Stretching zero-point energy of SeO₂

Consider the 2 bonds of SeO₂, leaving out all other motion: 1 and 2 are O–Se (1.612 Å, a = 2.01 Å⁻¹). With Δrᵢ a bond's extension and aᵢ its Morse parameter, let xᵢ = aᵢΔrᵢ ∈ ℝ, pᵢ = −i∂/∂xᵢ and yᵢ = 1 − exp(−xᵢ). Wilson's kinetic matrix and B3LYP/def2-TZVPP force constants, rounded and without couplings under 0.4%, give symmetric matrices g and f. In cm⁻¹, H = p·gp + y·fy, with

p·gp = 5.11(p₁² + p₂²) − 0.69p₁p₂,
y·fy = 48300(y₁² + y₂²) + 2800y₁y₂.

Bound its lowest eigenvalue E. All claims are about this model, not about experiment.

Bounds, including any figure marked "at least" or "at most", are rounded outwards (lower ones down, upper ones up); within lower bounds, ε and d·η/2 are rounded up, and the bonds' energies down. The percentages below come from the printed numbers.

Uncoupled, each bond would be a Morse oscillator with energy √(gᵢᵢfᵢᵢ) − gᵢᵢ/4, in all 2·495.525 = 991.050. Since |2gᵢⱼpᵢpⱼ| ≤ ε(gᵢᵢpᵢ² + gⱼⱼpⱼ²) for ε = |gᵢⱼ|/√(gᵢᵢgⱼⱼ), and likewise for f, paying for the cross terms leaves the shares (0.932, 0.932) of the gᵢᵢ and (0.971, 0.971) of the fᵢᵢ. So E ≥ 2·471.41 = 942.82, and with one quantum in bond 1 the next level is at least 1878.52.

Completing a square with any vector field F(x) gives p·gp ≥ div F − F·g⁻¹F. Take F = N(y − η) for a matrix N with diagonal d, so that div F = Σdᵢ(1 − yᵢ), and put η = f⁻¹d/2. What remains is a quadratic form, and

E ≥ tr N − d·η/2 whenever f − Nᵀg⁻¹N ⪰ 0.

For N = diag(486.6, 486.6) that matrix has the pivots 1750, 17.1, and E ≥ 973.2 − 2.39. The choice N = √(gf) makes the matrix vanish. Its trace is half the sum of the harmonic frequencies 973.3, 1011.6, which before their rounding is at least 992.4478. It has d = (496.22, 496.22) and η = (0.00499, 0.00499), whose unrounded values give d·η/2 ≤ 2.4773. A rounded version that passes the test exactly is N = [496.22, −9.58; −9.58, 496.22], which gives 989.9627.

From above, take the product of exp(−bᵢ(1 − mᵢ)xᵢ + bᵢyᵢ), with b = (97.22, 97.22) and means ⟨y⟩ = m = (0.005, 0.005). Its energy is 494.31 (kinetic) + 494.33 (variances) + 2.49 (m·fm). Ritz's method multiplies it by polynomials in y. Each distance below is to the best opposite bound, 989.972677 or 989.972679, relative to the anharmonic correction 2.4773.

method | bound | distance | time
N diagonal | ≥ 970.81 | 774% | 20 ms
N full (4 entries) | ≥ 989.9705 | 0.088% | 2 ms
degree 0 (1 function) | ≤ 991.2 | 50% | 10 ms
degree 2 (6 functions) | ≤ 989.9781 | 0.22% | 10 ms
degree 4 (15 functions) | ≤ 989.972700 | 0.00093% | 10 ms
degree 6 (28 functions) | ≤ 989.972679 | 8.1×10⁻⁵% | 10 ms

Temple's inequality, with the variance 0.0002417 at degree 6 and the next level's bound 1878.52, gives E ≥ 989.972677. That beats the full N. So 989.972677 ≤ E ≤ 989.972679 for SeO₂, and the uncoupled value is too high by at least 1.0.

Relative to the diagonal, bonds 1 and 2 are coupled by −0.068 in g and 0.029 in f, and their y's have correlation −0.048 in the Ritz state. Ignoring it costs at most 20 from below (N diagonal) and at most 1.3 from above (a product).

Gaps and ratios use the printed bounds unless stated. Intermediate decimals and uncertified values are each rounded from full precision. The final lower bound is from Temple's inequality. The rounded N that is printed proves less.